A random-field ferromagnet on the square lattice, repeating every 24 sites

The infinite square lattice consists of the integer points (x, y), with metric R² = x² + y². Spins σ = ±1 have H = −Σ J σσ′ − Σ η σ, with bonds on the pairs at R² = 1. The couplings have periods (6,0) and (0,4). Counting x from 0 along each row, the rows y = 0 to 3 of a cell are abcdef, ghijkl, mnopqr, stuvwx. Two letters name a bond, which may cross into the next cell. Unless listed, J = 1 and η = 0.

Sample 1: η = −1 on a, p; η = 1 on t; η = −2 on h; η = 2 on d, o; η = −3 on x; η = 3 on g; η = −4 on s; η = 4 on q.
Sample 2: η = −1 on g, k, p; η = 1 on h, l; η = −2 on i; η = 2 on d; η = −3 on o, r; η = 3 on a, b; η = −4 on w; η = 4 on c.
Sample 3: η = −2 on e, o, q; η = 2 on r, w, x; η = −3 on a, b, g; η = 3 on n; η = −4 on c, d, t; η = 4 on v.
Sample 4: η = −1 on o; η = 1 on d; η = −3 on i; η = 3 on h, w; η = −4 on c, j; η = 4 on u.

Bound each sample's ground-state energy per cell, E₀, over all configurations of the infinite lattice.

Per cell, E = −S + 2W, where S is the sum of the strengths |J| and |η|, and W is that sum over the broken (positive) terms. A path of bonds between opposite fields, written [a…b], must break a bond or an end's field. If such paths are weighted so that those through each term add to at most its strength, their total weight is at most W. Those tried here repeat no letter and have at most 6 terms.

Sample 1 has S = 71. Its shortest candidates have 3 terms ([ag], [gh], [op], [pq], [st]), and the best weights give W ≥ 4. Breaking ag, gh, st, p in every cell (a single letter is a field) would pay for these, but gives [abt] no break. Allowing up to 4, 5 terms (18, 52 candidates) gives 8, 10.
The certificate puts weight 1 on [gh], [pq], [st], [gms], [gas], [hno], [qwx], [qrx], [abcd], [defx]. So E₀ ≥ −71 + 2·10 = −51.
Setting σ = −1 only on s, x breaks as, fx, ms, rx, st, wx, a, h, p, so W = 10 and E₀ = −51. The shortest paths proved 40% of W.

Sample 2 has S = 77. Its shortest candidates have 3 terms ([ag], [ci], [gh], [gl], [hi], [kl], [lr]), and the best weights give W ≥ 4. Breaking ci, hi, g, l in every cell would pay for these, but gives [cuo] no break. Allowing up to 4, 5 terms (23, 101 candidates) gives 8, 12.
The certificate puts weight 1 on [ag], [ci], [hi], [lr], [djk], [dvp], [asmr], [afxw], [bhno], [btuo], [cuvw], [cdew]. So E₀ ≥ −77 + 2·12 = −53.
Setting σ = +1 only on a, b, c, d breaks af, ag, as, bh, bt, ci, cu, de, dj, dv, h, l, so W = 12 and E₀ = −53. The shortest paths proved 33% of W.

Sample 3 has S = 88. Its shortest candidates have 3 terms ([dv], [ew], [no], [nt], [qr], [qw]), and the best weights give W ≥ 6. Breaking dv, ew, no, nt, qr, qw in every cell would pay for these, but gives [asx] no break. Allowing up to 4, 5 terms (30, 103 candidates) gives 12, 13.
The certificate puts weight 1 on [dv], [ew], [nt], [no], [qr], [afx], [bhn], [gmr], [opv], [qwv], [tuv], [asxw], [glrx]. So E₀ ≥ −88 + 2·13 = −62.
Setting σ = +1 only on v breaks dv, pv, uv, vw, n, r, w, x, so W = 13 and E₀ = −62. The shortest paths proved 46% of W.

Sample 4 has S = 71. Its shortest candidates have 3 terms ([cd], [cu], [dj], [hi], [ou]), and the best weights give W ≥ 4. Breaking cu, hi, ou, d in every cell would pay for these, but gives [cbh] no break. Allowing up to 4, 5 terms (14, 51 candidates) gives 6, 9.
The certificate puts weight 1 on [cu], [dj], [hi], [cbh], [hno], [iou], [cdvu], [jpvw], [jkqw]. So E₀ ≥ −71 + 2·9 = −53.
Setting σ = −1 only on c, i, j breaks bc, cd, cu, dj, hi, io, jk, jp, o, so W = 9 and E₀ = −53. The shortest paths proved 44% of W.

All this took 0.2 s, with the cell's paths already listed.